Ground-state bootstrap of three planar rotors with nematic coupling

The angles φⱼ have period 2π, and nⱼ = −i ∂/∂φⱼ has no cut-off. H = n₁² + n₂² + n₃² + V, with
  V = 2 cos 2φ₁ + 2 cos 2φ₂ + 2 cos 2φ₃ − 3 cos(2φ₁ − 2φ₃) − 3 cos(2φ₁ − 2φ₂) − 3 cos(2φ₂ − 2φ₃).
Bound the ground energy E₀ on both sides.

Bounds are rounded outwards (lower ones down, upper ones up). Gaps and growth factors come from the printed numbers.

The ground state is invariant under φ₃ → φ₃ + π, φ₂ → φ₂ + π, φ₁ → φ₁ + π, (φ₁, φ₂, φ₃) → (−φ₁, −φ₂, −φ₃), (φ₂, φ₃) → (φ₃, φ₂) and (φ₁, φ₂) → (φ₂, φ₁). For an angle θ, write i[H, θ] = 2κm with [θ, m] = i, and V′ = i[m, V]. The stationarity of m sin tθ is the recursion 2κt⟨m cos tθ m⟩ = ⟨V′ sin tθ⟩ − ½κt³⟨cos tθ⟩. For instance, at t = 1:
  θ = 2φ₁: κ = 4, m = 0.5n₁, V′ = −2 sin 2φ₁ + 3 sin(2φ₁ − 2φ₃) + 3 sin(2φ₁ − 2φ₂)
    ⟨m cos θ m⟩ = (−2 − 4⟨cos 2φ₁⟩ + 3⟨cos 2φ₂⟩ + 3⟨cos 2φ₃⟩ + 2⟨cos 4φ₁⟩ − 3⟨cos(4φ₁ − 2φ₃)⟩ − 3⟨cos(4φ₁ − 2φ₂)⟩)/16
  θ = 2φ₁ − 2φ₃: κ = 8, m = 0.25n₁ − 0.25n₃, V′ = −sin 2φ₁ + sin 2φ₃ + 3 sin(2φ₁ − 2φ₃) + 1.5 sin(2φ₁ − 2φ₂) + 1.5 sin(2φ₂ − 2φ₃)
    ⟨m cos θ m⟩ = (6 − 2⟨cos 2φ₁⟩ − 2⟨cos 2φ₃⟩ − 16⟨cos(2φ₁ − 2φ₃)⟩ + 3⟨cos(2φ₁ − 2φ₂)⟩ + 3⟨cos(2φ₂ − 2φ₃)⟩ + 2⟨cos(4φ₁ − 2φ₃)⟩ + 2⟨cos(2φ₁ − 4φ₃)⟩ − 6⟨cos(4φ₁ − 4φ₃)⟩ − 3⟨cos(4φ₁ − 2φ₂ − 2φ₃)⟩ − 3⟨cos(2φ₁ + 2φ₂ − 4φ₃)⟩)/64

For a real periodic F, H is the local energy ε = (H exp F)/exp F plus a positive form in the operators ∂ⱼ − ∂ⱼF. Take
  F = −0.4 cos 2φ₁ − 0.4 cos 2φ₂ − 0.4 cos 2φ₃ + 0.2 cos(2φ₁ − 2φ₃) + 0.2 cos(2φ₁ − 2φ₂) + 0.2 cos(2φ₂ − 2φ₃)
  ∂₁F = 0.8 sin 2φ₁ − 0.4 sin(2φ₁ − 2φ₃) − 0.4 sin(2φ₁ − 2φ₂)
  ∂₂F = 0.8 sin 2φ₂ + 0.4 sin(2φ₁ − 2φ₂) − 0.4 sin(2φ₂ − 2φ₃)
  ∂₃F = 0.8 sin 2φ₃ + 0.4 sin(2φ₁ − 2φ₃) + 0.4 sin(2φ₂ − 2φ₃)
  ε = −1.44 + 1.04 cos 2φ₁ + 1.04 cos 2φ₂ + 1.04 cos 2φ₃ + 0.32 cos 4φ₁ − 1.56 cos(2φ₁ − 2φ₃) − 1.56 cos(2φ₁ − 2φ₂) + 0.32 cos 4φ₂ − 1.56 cos(2φ₂ − 2φ₃) + 0.32 cos 4φ₃ − 0.32 cos(4φ₁ − 2φ₃) − 0.32 cos(4φ₁ − 2φ₂) − 0.32 cos(2φ₁ − 4φ₃) − 0.32 cos(2φ₁ − 4φ₂) − 0.32 cos(4φ₂ − 2φ₃) − 0.32 cos(2φ₂ − 4φ₃) + 0.16 cos(4φ₁ − 4φ₃) + 0.16 cos(4φ₁ − 2φ₂ − 2φ₃) + 0.16 cos(4φ₁ − 4φ₂) + 0.16 cos(2φ₁ + 2φ₂ − 4φ₃) + 0.16 cos(2φ₁ − 4φ₂ + 2φ₃) + 0.16 cos(4φ₂ − 4φ₃)
A sum of squares proves ε ≥ −6.4, so E₀ ≥ −6.4.

At level L, an operator O combines products of up to L of V's exponentials, and of up to L − 1 with one nⱼ. Every state has ⟨O†O⟩ ≥ 0, and the ground state is stationary and has ⟨O†[H, O]⟩ ≥ 0 too. The least and greatest ⟨H⟩ that they allow bound E₀, by exactly checked semidefinite duals. The gap is from the lower bound to the best trial energy, relative to the energy gained from V, −E₀ ≈ 4.94.

L | operators | lower, from ⟨O†O⟩ alone | lower | upper | gap | seconds
1 | 16 | −6.26 | −5.89 | none | 0.19 | 0.2
2 | 94 | −5.10 | −4.957 | −1.34 | 0.0038 | 3

Trial states give E₀ ≤ −4.51 (a product state) and E₀ ≤ −4.938 (all |nⱼ| ≤ 9). With constraints left out at level 2:

restriction | lower | distance from the best trial energy grows by
no exponential multiplies an nⱼ | −5.22 | ×15
only multiples of one term's angle | −4.997 | ×3.1
⟨O†[H, O]⟩ ≥ 0 only at level 1, stationarity kept | −5.08 | ×7.5
no new operator uses 2φ₁, 2φ₂ or 2φ₃ | −5.22 | ×15
no new operator uses 2φ₁ − 2φ₃, 2φ₁ − 2φ₂ or 2φ₂ − 2φ₃ | −5.12 | ×9.6

The constraints bound other means too. The last two columns are uncertified.

mean of | certified at level 2, with ⟨H⟩ ≤ the trial energy | an optimum of ⟨O†O⟩ ≥ 0 at level 1 | product state
cos(2φ₁ − 2φ₂) | [0.549, 0.580] | 0.59 | 0.50
cos 2φ₁ | [−0.680, −0.651] | −0.67 | −0.70
n₁² | [1.30, 1.46] | 1.04 | 1.39
n₁n₂ | [−0.328, −0.287] | −0.24 | 0 within 10⁻⁴

Second-order perturbation theory gives −3.19, which is provably too high. The harmonic approximation min V + ½Σω, with min V ≈ −15 and ω ≈ 4, 9.38, 9.38, gives −3.62, which is provably too high.